A moment hierarchy for spins 1/2 on a polyhedron of 6 triangles, 6 quadrilaterals and 6 pentagons

All 20 sites have spin s = 1/2. H = Σ J Sᵢ·Sⱼ over 36 bonds:
J = 1 on the path 1–2–…–20, 1–6, 1–7, 2–9, 3–5, 4–10, 4–12, 5–16, 6–17, 7–18, 8–10, 8–20, 11–13, 11–20, 12–16, 14–19, 15–17, 18–20
It has 1,048,576 states and 12 site symmetries. Enclose its ground-state energy E₀.

Bounds are rounded outwards (lower ones down, upper ones up). Gaps and percentages come from the printed bounds.

Luttinger–Tisza. As a matrix, J + diag(μ) ⪰ 0 for μ = 1.5 on {1,3,9,13,15,19} and 3 on {2,4…8,10,11,12,14,16,17,18,20}. Then H + ½Σ μSᵢ² is a sum of squares, and E₀ ≥ −½Σ μ s(s+1) = −½(6×1.5×0.75 + 14×3×0.75) ≥ −19.125. With s² instead, unentangled states have ⟨H⟩ ≥ −6.375.

Or split H into solvable pieces and their symmetry images, and add up the minima. S(A) sums the spins on the sites A:
  S₂·S(1,3,9) ≥ −(1/2)×(3/2 + 1) = −1.25; likewise S₁₄·S(13,15,19)
  0.5 S(1,6,7)² ≥ 0.5×(1/2)×(3/2) = 0.375; likewise S(3,4,5)², S(8,9,10)², S(11,12,13)², S(15,16,17)² and S(18,19,20)²
  0.5 S₄·S(10,12) ≥ −0.5×(1/2)×(1 + 1) = −0.5 [12 images]
Pairs in several pieces get their full J: 2×0.5 = 1 on 4–10, 4–12 (and pairs equivalent by symmetry). Subtract the squares' s(s+1) terms, 9×0.75 = 6.75. So E₀ ≥ −2×1.25 + 6×0.375 − 12×0.5 − 6.75 = −13. Luttinger–Tisza's optimum would make S₂·S(1,3,9) ≈ −2.2, below its minimum.

Singlets on 1–2, 3–5, 4–12, 6–17, 7–18, 8–20, 9–10, 11–13, 14–19, 15–16 give E₀ ≤ −10×0.75 = −7.5.

Matrix-product states of spin 0 keeping 10, 30, 100 and 252 multiplets (4 s) certify E₀ ≤ −9.852, −10.142, −10.217 and −10.217. From below, minimize ⟨H⟩ over moments that obey ⟨O†O⟩ ≥ 0 for O in a growing span of operators, and two commutator conditions that any ground state meets. Quadratics are Sᵢ·Sⱼ, Sᵢ×Sⱼ and the symmetric traceless tensors SᵢᵃSⱼᵇ. Gaps are relative to the best trial energy, −10.217:
  the identity and the 20 spins, which is Luttinger–Tisza with the best μ (23 moments, <0.1 s): E₀ ≥ −19.125, gap 87%
  + quadratics on the 36 bonds (187 moments, 0.1 s): E₀ ≥ −11.283, gap 10%
  + quadratics on 102 pairs within distance 2 (915 moments, 1 s): E₀ ≥ −10.977, gap 7.4%
  + quadratics on all 190 pairs (1313 moments, 5 s): E₀ ≥ −10.725, gap 5.0%
  + ⟨[H, Sᵢ·Sⱼ×Sₖ]⟩ = 0 (1313 moments, 7 s): E₀ ≥ −10.693, gap 4.7%
  + ⟨[O†, [H, O]]⟩ ≥ 0 (1313 moments, 20 s): E₀ ≥ −10.625, gap 4.0%
  + Sᵢ(Sⱼ·Sₖ) and Sᵢ·Sⱼ×Sₖ on connected sites (4149 moments, 65 s): E₀ ≥ −10.359, gap 1.4%
So −0.5180 ≤ E₀/20 ≤ −0.5108. Entanglement gains at least −6.375 + 10.217 = 3.842, and the enclosure's width, 0.142, is 3.7% of that.

The quadratics gain 8.4 in reaching −10.725. That bound falls to −10.985 (3% of the gain lost) without Sᵢ·Sⱼ, falls to −10.940 (3% of the gain lost) without Sᵢ×Sⱼ and falls to −10.742 (under 1% of the gain lost) without the tensors.

Uncertified mean ⟨Sᵢ·Sⱼ⟩ in the last relaxation (trial state in brackets), for 81 of the 190 pairs:
  distance 1: −0.395 (−0.398) on 6 pairs like 1–2, −0.163 (−0.141) on 12 pairs like 1–6, −0.251 (−0.271) on 6 pairs like 4–5, −0.311 (−0.286) on 6 pairs like 4–10, −0.442 (−0.467) on 6 pairs like 4–12
  distance 2: 0.200 (0.213) on 6 pairs like 1–3, −0.010 (−0.027) on 12 pairs like 1–5
  distance 3: −0.061 (−0.054) on 12 pairs like 1–4
  distance 4: 0.049 (0.046) on 12 pairs like 1–11
  distance 5: −0.231 (−0.263) on 3 pairs like 1–13
The pieces' gap of 27% arises as the trial state's unrounded correlations give S₂·S(1,3,9) ≈ −1.19 against −1.25, 0.5 S(1,6,7)² ≈ 0.57 against 0.375 and 0.5 S₄·S(10,12) ≈ −0.38 against −0.5.

With ⟨H⟩ at most the trial energy, quadratics and commutators certify that in any ground state ⟨Sᵢ·Sⱼ⟩, averaged over the 12 pairs like 1–6, is in [−0.309, −0.075], out of [−0.75, 0.25]. Likewise S(S+1) ≤ 5.6, so the total spin is at most 1.